Adsorbed layer on the centred square lattice, with a hard core, V₃, V₃′, ε_A and ε_B

The infinite centred square lattice consists of the integer points (x, y), of type A where x + y is even and B where it is odd, with metric R² = x² + y². Each site has an occupation n = 0 or 1, and H = Σ V nᵢnⱼ, counting each pair once, with couplings labelled by symmetry class. No two particles may form a pair of class 1, 2 or 2′. A particle also costs ε_A on type A and ε_B on type B. The particles model adatoms on the top (A) and hollow (B) sites of an fcc(100) face, ignoring any lower symmetry of the substrate.

class | R² | example | pairs per site
1 | 1 | (0,0) to (1,0), A–B | 2
2 | 2 | (0,0) to (1,1), A–A | 1
2′ | 2 | (1,0) to (0,1), B–B | 1
3 | 4 | (0,0) to (2,0), A–A | 1
3′ | 4 | (−1,0) to (1,0), B–B | 1

Bound the least energy per site E₀ at each coverage θ from 0 to close packing, for (V₃, V₃′, ε_A, ε_B) = (3, 3, 1, 0), (3, 1, 0, 3), (12, 2, 0, 5), (2, 1, 0, 0), (2, 1, 2, 0) and (3, 1, 0, 0).

With spatial averages θ = ⟨n⟩ and P = ⟨nᵢnⱼ⟩, the energy per site is E = V₃P₃ + V₃′P₃′ + (1/2)ε_A θ_A + (1/2)ε_B θ_B. An inequality that holds in every state of a small cluster can be averaged over all the cluster's symmetry images. That makes it a linear constraint on these moments in any configuration, periodic or not. Below, a, b, c, … are the values on a cluster's sites, in order, and brackets give the classes of their pairs. Coexisting domains of two structures attain the chord between their points (θ, E). Kanamori's method proves a chord to be E₀ by writing E minus the chord as a sum of nonnegative terms. Overall θ = (θ_A + θ_B)/2.

For (3, 3, 1, 0), E = (1/2)θ_A + 3P₃ + 3P₃′. A search of periodic cells suggests these structures, with moments (θ_A, θ_B, P₃, P₃′):
I: the empty lattice; (0, 0, 0, 0); θ = 0, E = 0
II: particles only at (1,0), with periods (2,2), (2,−2) (8-site 2×2 cell); (0, 1/4, 0, 0); θ = 1/8, E = 0
III: particles only where 2x + y ≡ 0 mod 5 (10-site √5×√5 cell); (1/5, 1/5, 0, 0); θ = 1/5, E = 1/10
IV: particles only where 2x + y ≡ 0 mod 4 (8-site cell); (1/4, 1/4, 1/8, 1/8); θ = 1/4, E = 7/8

Chord I–II is exact, as E = (1/2)θ_A + 3P₃ + 3P₃′ ≥ 0.
On the centred square a (0,−1), b (−1,0), c (0,0), d (1,0), e (0,1) [types BBABB; ab, ac, ad, bc, be, cd, ce, de excluded; ae, bd in class 3′], the integer N = a+b+c+d+e has ⟨N⟩ = θ_A + 4θ_B and ⟨N²⟩ = θ_A + 4θ_B + 4P₃′, so (N−1)(N−2) ≥ 0 gives L₁ = 1 − θ_A − 4θ_B + 2P₃′ ≥ 0.
Chord II–III is exact, as E − ((4/3)θ − 1/6) = (1/6)L₁ + 3P₃ + (8/3)P₃′ ≥ 0.
On the centred square a (1,−1), b (0,0), c (1,0), d (2,0), e (1,1) [types AABAA; ab, ac, ad, bc, be, cd, ce, de excluded; ae, bd in 3], N = a+b+c+d+e has ⟨N⟩ = 4θ_A + θ_B and ⟨N²⟩ = 4θ_A + θ_B + 4P₃, so (N−1)(N−2) ≥ 0 gives L₂ = 1 − 4θ_A − θ_B + 2P₃ ≥ 0.
On a (0,0), b (1,0), c (2,0), d (0,1), e (1,1), f (2,1), g (1,2) [types ABABABB], add these lines, whose means follow the arrows:
  −(a + c + e) → −3θ_A
  g − (b + d + f) → −2θ_B
  2ac → 2P₃
  df − bg → 0, in class 3′
  af + cd − (ag + cg) → 0, in a further class 4, with R² = 5
Over 16 allowed states the least sum is −1, so L₃ = 1 − 3θ_A − 2θ_B + 2P₃ ≥ 0.
Chord III–IV is exact, as E − ((31/2)θ − 3) = (3/2)L₁ + (5/4)L₂ + (1/4)L₃ ≥ 0.
On the square a (0,0), b (1,0), c (0,1), d (1,1) [types ABBA; all pairs excluded], only one particle fits, so L₄ = 1 − 2θ_A − 2θ_B ≥ 0.
Also 1/4 − θ = (1/4)L₄, so IV is close-packed.

So at chemical potential μ the ground state has θ = 1/8 for 0 < μ < 4/3 and θ = 1/5 for 4/3 < μ < 31/2. A linear program at fixed θ also bounds E₀, starting from the range that the one-site moments leave each term alone (Fréchet's inequalities). The table gives its bound at the θ of II, III and IV as larger clusters are admitted, and the worst gap there, relative to |E| = 7/8 of IV.

θ | 1/8 | 1/5 | 1/4 | gap
each term alone (Fréchet) | 0 | 0 | 0 | 100%
plus L on ≤ 4 sites | 0 | 0 | 0 | 100%
plus L on ≤ 5 sites | 0 | 1/10 | 5/6 | 4.8%
plus L on ≤ 7 sites | 0 | 1/10 | 7/8 | 0

For (3, 1, 0, 3), E = (3/2)θ_B + 3P₃ + P₃′. The candidates are:
I: θ = 0, E = 0
V: particles only at (0,0), with periods (2,2), (2,−2) (8-site 2×2 cell); (1/4, 0, 0, 0); θ = 1/8, E = 0
III: θ = 1/5, E = 3/10
IV: θ = 1/4, E = 7/8

Chord I–V is exact, as E = (3/2)θ_B + 3P₃ + P₃′ ≥ 0.
Chord V–III is exact, as E − (4θ − 1/2) = (1/2)L₂ + 2P₃ + P₃′ ≥ 0.
Chord III–IV is exact, as E − ((23/2)θ − 2) = (1/2)L₁ + (3/4)L₂ + (3/4)L₃ ≥ 0.
So θ = 1/8 for 0 < μ < 4 and θ = 1/5 for 4 < μ < 23/2. At θ = 1/4 the linear program's bound, with Fréchet's inequalities always kept, drops from 7/8 to 3/4 without L₁, 3/4 without L₂ and 3/4 without L₃. No other single L matters there.

For (12, 2, 0, 5), E = (5/2)θ_B + 12P₃ + 2P₃′. The candidates are:
I: θ = 0, E = 0
V: θ = 1/8, E = 0
III: θ = 1/5, E = 1/2
VI: particles only at (1,0), with periods (2,0), (0,2) (4-site √2×√2 cell); (0, 1/2, 0, 1/2); θ = 1/4, E = 9/4

Chord I–V is exact, as E = (5/2)θ_B + 12P₃ + 2P₃′ ≥ 0.
Chord V–III is exact, as E − ((20/3)θ − 5/6) = (5/6)L₂ + (31/3)P₃ + 2P₃′ ≥ 0.
Chord III–VI is exact, as E − (35θ − 13/2) = L₁ + (11/2)L₃ + P₃ ≥ 0.
So θ = 1/8 for 0 < μ < 20/3 and θ = 1/5 for 20/3 < μ < 35. At θ = 1/4 the linear program's bound drops from 9/4 to 5/4 without L₁ and 4/3 without L₃. No other single L matters there.

For (2, 1, 0, 0), E = 2P₃ + P₃′. The candidates are:
I: θ = 0, E = 0
III: θ = 1/5, E = 0
IV: θ = 1/4, E = 3/8

Chord I–III is exact, as E = 2P₃ + P₃′ ≥ 0.
Chord III–IV is exact, as E − ((15/2)θ − 3/2) = (1/2)L₁ + (1/4)L₂ + (3/4)L₃ ≥ 0.
So θ = 1/5 for 0 < μ < 15/2. At θ = 1/4 the linear program's bound drops from 3/8 to 0 without L₁, 1/3 without L₂ and 1/4 without L₃. No other single L matters there.

For (2, 1, 2, 0), E = θ_A + 2P₃ + P₃′. The candidates are:
I: θ = 0, E = 0
II: θ = 1/8, E = 0
III: θ = 1/5, E = 1/5
VI: θ = 1/4, E = 1/2

Chord I–II is exact, as E = θ_A + 2P₃ + P₃′ ≥ 0.
Chord II–III is exact, as E − ((8/3)θ − 1/3) = (1/3)L₁ + 2P₃ + (1/3)P₃′ ≥ 0.
Chord III–VI is exact, as E − (6θ − 1) = (1/2)L₁ + (1/2)L₃ + P₃ ≥ 0.
So θ = 1/8 for 0 < μ < 8/3 and θ = 1/5 for 8/3 < μ < 6. At θ = 1/4 the linear program's bound drops from 1/2 to 0 without L₁ and 5/12 without L₃. No other single L matters there.

For (3, 1, 0, 0), E = 3P₃ + P₃′. The candidates are:
I: θ = 0, E = 0
III: θ = 1/5, E = 0
VI: θ = 1/4, E = 1/2

Chord I–III is exact, as E = 3P₃ + P₃′ ≥ 0.
Chord III–VI is exact, as E − (10θ − 2) = (1/2)L₁ + (3/2)L₃ ≥ 0.
So θ = 1/5 for 0 < μ < 10. At θ = 1/4 the linear program's bound drops from 1/2 to 0 without L₁ and 1/4 without L₃. No other single L matters there.

The searches whose results were kept took 0.07 s, with candidate clusters and inequalities already listed.